Weighted clusters for the SU(3) Heisenberg model on the square-hexagon-dodecagon lattice with the short diagonals of its dodecagons, J = (1, 1, 1, 1)

SU(3) spins, each with three colours, sit on the infinite square-hexagon-dodecagon lattice with the short diagonals of its dodecagons. Its 2D cell has twelve sites (A1 to A12), and A9(1,0) is A9 shifted by (1,0) cells. Each cell's 30 bonds form four symmetry classes:
class 1, J₁ = 1: A1–A9(1,0), A2–A12(1,0), A3–A11(1,−1), A4–A10(0,1), A5–A6(−1,1), A7–A8(0,−1) (making dimers)
class 2, J₂ = 1: A1–A2, A3–A6, A4–A8, A5–A11, A7–A10, A9–A12 (making dimers)
class 3, J₃ = 1: A1–A3, A2–A8, A4–A11, A5–A12, A6–A7, A9–A10 (making dimers)
class 4, J₄ = 1: A1–A6, A1–A8, A2–A3, A2–A4, A3–A7, A4–A5, A5–A9, A6–A10, A7–A9, A8–A11, A10–A12, A11–A12 (short diagonals, making hexagons)
H = Σ J Pᵢⱼ counts each bond once. Pᵢⱼ swaps two sites' colours. Bound the ground-state energy per site, e.

Bounds are rounded outwards (lower ones down, upper ones up), and a tiny safety margin can shift even round values. Unless stated otherwise, gaps and percentages come from the printed numbers.

Let p₁, p₂, p₃, p₄ be the means of ⟨P⟩ over each class. Then e = 0.5 p₁ + 0.5 p₂ + 0.5 p₃ + p₄. The contents of Young diagrams with at most three rows show p₁ + p₂ + p₃ + 2p₄ ≥ −2 on a five-arm star (A1, A2, A3, A6, A8, A9(1,0)). Multiplying by 0.5 gives e ≥ −1.0000.

Any state bounds e from above. These repeat a unit along the given cell vectors, perhaps with commuting or disjoint gates on top, so that interval arithmetic can evaluate them on the infinite lattice.
optimized unit | repeated by | e ≤
twelve unentangled spins | (1,0) (0,1) | 10⁻⁶
one 10-site and one 2-site cluster | (1,0) (0,1) | −0.4957
two 10-site and one 4-site cluster joined by six 3-site and three 2-site gates | (1,0) (1,−2) | −0.6267

For Anderson's cluster bound, spread one cell's total couplings, 6 for p₁, 6 for p₂, 6 for p₃ and 12 for p₄, over the matching terms in a cluster, to make an operator W. Averaged over its symmetry copies, ⟨W⟩ = 12e in the ground state, so e ≥ λ/12 for its lowest eigenvalue λ. The weights can be tuned, and other terms added with weights that cancel over equivalent places, since neither changes that average. These are five of 38 clusters tried with tuned weights, each the best trade-off of bound and simplicity in its size range, except III, picked as a weaker contrast:
I, A1 with its five neighbours: A1, A3, A2, A9(1,0), A8, A6
II, a class-2 bond with its six neighbours: A1, A2, A9(1,0), A12(1,0), A3, A8, A4, A6
III, a square with four of its eight neighbours: A1, A2, A12(1,0), A9(1,0), A3, A8, A5(1,0), A10(1,0)
IV, a triangle with six of its seven neighbours: A1, A3, A6, A11(1,−1), A5(1,−1), A7, A2, A8, A10
V, a triangle with its seven neighbours and one further site: A1, A3, A6, A11(1,−1), A5(1,−1), A7, A2, A9(1,0), A8, A10, A12(1,0)

The table has certified lower bounds on e, with the number of free weights in brackets. The gap is from a row's best bound to the best trial state's energy, relative to 1.4600, that state's depth below the infinite-temperature energy 5/6.
cluster | sites | bonds by class | equal weights | tuned weights | added pair terms | added three-site terms | gap | seconds
I | 6 | 1+2+2+3 | −1.2360 | −1.0001 (4) | none free | −1.0001 (8) | 26% | 0.2
II | 8 | 2+4+2+4 | −1.2378 | −0.9891 (3) | none free | −0.9858 (6) | 25% | 0.4
III | 8 | 2+2+4+4 | −1.2623 | none free | none free | none free | 44% | <0.1
IV | 9 | 2+4+3+5 | −1.2490 | −0.9545 (10) | −0.9395 (19) | −0.9237 (58) | 20% | 2
V | 11 | 4+5+3+5 | −1.1420 | −0.9204 (13) | −0.8922 (33) | not run | 18% | 12
On V, tuned weights close 43% of the gap from −1.1420 and added pair terms 5.5%. The 6 sites of I beat the 8 of III by 0.2622.

Number the sites of V from 1 to 11. Each row's terms share its weight evenly.
for | terms | equal weight | mean in a ground state of that W | tuned weight
p₁ | 1–8 | 1.5 | −0.296 | 1.83
p₁ | 2–4 | 1.5 | −0.696 | 2.05
p₁ | 3–5 | 1.5 | −0.190 | 1.73
p₁ | 7–11 | 1.5 | −0.311 | 0.39
p₂ | 1–7 | 1.2 | −0.589 | 1.96
p₂ | 2–3 | 1.2 | 0.325 | 3.31
p₂ | 4–5 | 1.2 | −0.851 | 0.14
p₂ | 6–10 | 1.2 | −0.610 | 0.62
p₂ | 8–11 | 1.2 | −0.665 | −0.03
p₃ | 1–2 | 2 | 0.015 | 3.51
p₃ | 3–6 | 2 | −0.606 | 1.69
p₃ | 7–9 | 2 | −0.690 | 0.8
p₄ | 1–3 | 2.4 | −0.079 | 3.82
p₄ | 1–9 | 2.4 | −0.771 | 1.51
p₄ | 2–6 | 2.4 | −0.501 | 2.43
p₄ | 2–7 | 2.4 | −0.229 | 2.94
p₄ | 3–10 | 2.4 | −0.934 | 1.3
Equal weights let p₄ be −0.934 on 3–10 but −0.079 on the equivalent 1–3. Tuning gives these two terms the weights 1.3 and 3.8, and both means become −0.394 in a mixture of the tuned W's lowest states. For the Young diagrams [6,3,2], [5,3,3], [4,4,3], [5,4,2], [7,2,2], W's lowest levels are −11.0480, −11.0448, −11.0442, −10.9953, −10.2566, and no other sector goes below the least of them. With these rounded weights, interval Cholesky factorization proves W ≥ −11.0481, so e ≥ −0.9207. The table's −0.9204 comes from a separate certificate, with the weights tuned to seven decimals.

That optimum still tells apart operators that the lattice makes equivalent. Added terms equalize the sets (a), (b) and (c) in turn, each the best of up to four tried, using seven of the 20 further free weights.
set | added terms | mean just before its turn | weight
(a) | P on 3–11 | 0.169 | 0.5
(a) | P on 4–10 | −0.203 | −0.33
(a) | P on 5–7 | 0.059 | −0.17
(b) | P on 1–5 | 0.362 | 0.28
(b) | P on 2–11 | 0.252 | 0.07
(b) | P on 4–6 | 0.071 | −0.18
(b) | P on 8–9 | −0.074 | −0.17
(c) | P on 1–10 | 0.162 | 0.35
(c) | P on 3–9 | 0.156 | 0.3
(c) | P on 6–7 | −0.111 | −0.65
The 17 earlier weights are now 1.94, 1.74, 2.11, 0.21, 1.87, 3.61, 0.08, 0.42, 0.02, 3.49, 1.92, 0.59, 4.05, 1.74, 2.09, 2.1, 2.02. With this rounding, W ≥ −10.8286, so e ≥ −0.9024, a gain of 0.0183. With unrounded weights, the three steps bring 34%, 29% and 37% of the gain. The table's −0.8922 comes from a separate certificate, with all 33 free weights tuned to seven decimals.

The best lower bound is the table's entry for V with added pair terms, whose certificate isn't printed. So −0.8922 ≤ e ≤ −0.6267, which is 0.6267 to 0.8922 below the unentangled state's 0.
uncertified mean | optimum of cluster V | best trial state | difference × coefficient in e
p₁ | −0.2693 | 0.0632 | 0.1663
p₂ | −0.3742 | −0.3957 | −0.0108
p₃ | −0.4372 | −0.4962 | −0.0295
p₄ | −0.3518 | −0.2124 | 0.1394
The last column adds up to 0.2654, which differs from cluster V's gap of 0.2655 owing to rounding.

Retuning cluster IV, without added terms, at other values of J₃ gives these bounds, beside its uncertified means:
J₃ | e ≥ | p₁ | p₂ | p₃ | p₄
0.25 | −0.9238 | −0.69 | −0.19 | 0.19 | −0.51
0.5 | −0.9131 | −0.57 | −0.26 | 0.002 | −0.50
0.75 | −0.9214 | −0.48 | −0.28 | −0.16 | −0.48
1.25 | −1.0107 | −0.35 | −0.36 | −0.52 | −0.33
1.5 | −1.0840 | −0.36 | −0.36 | −0.65 | −0.23
2 | −1.2698 | −0.46 | −0.29 | −0.80 | −0.09
Used as a trial state at another J₃, the original ground state has energy e + (0.5 p₃)(J₃ − 1), which can't be below that row's bound. Since e ≤ −0.6267, J₃ = 0.25 gives p₃ ≤ (−0.9238 + 0.6267)/(−0.375) ≤ 0.793.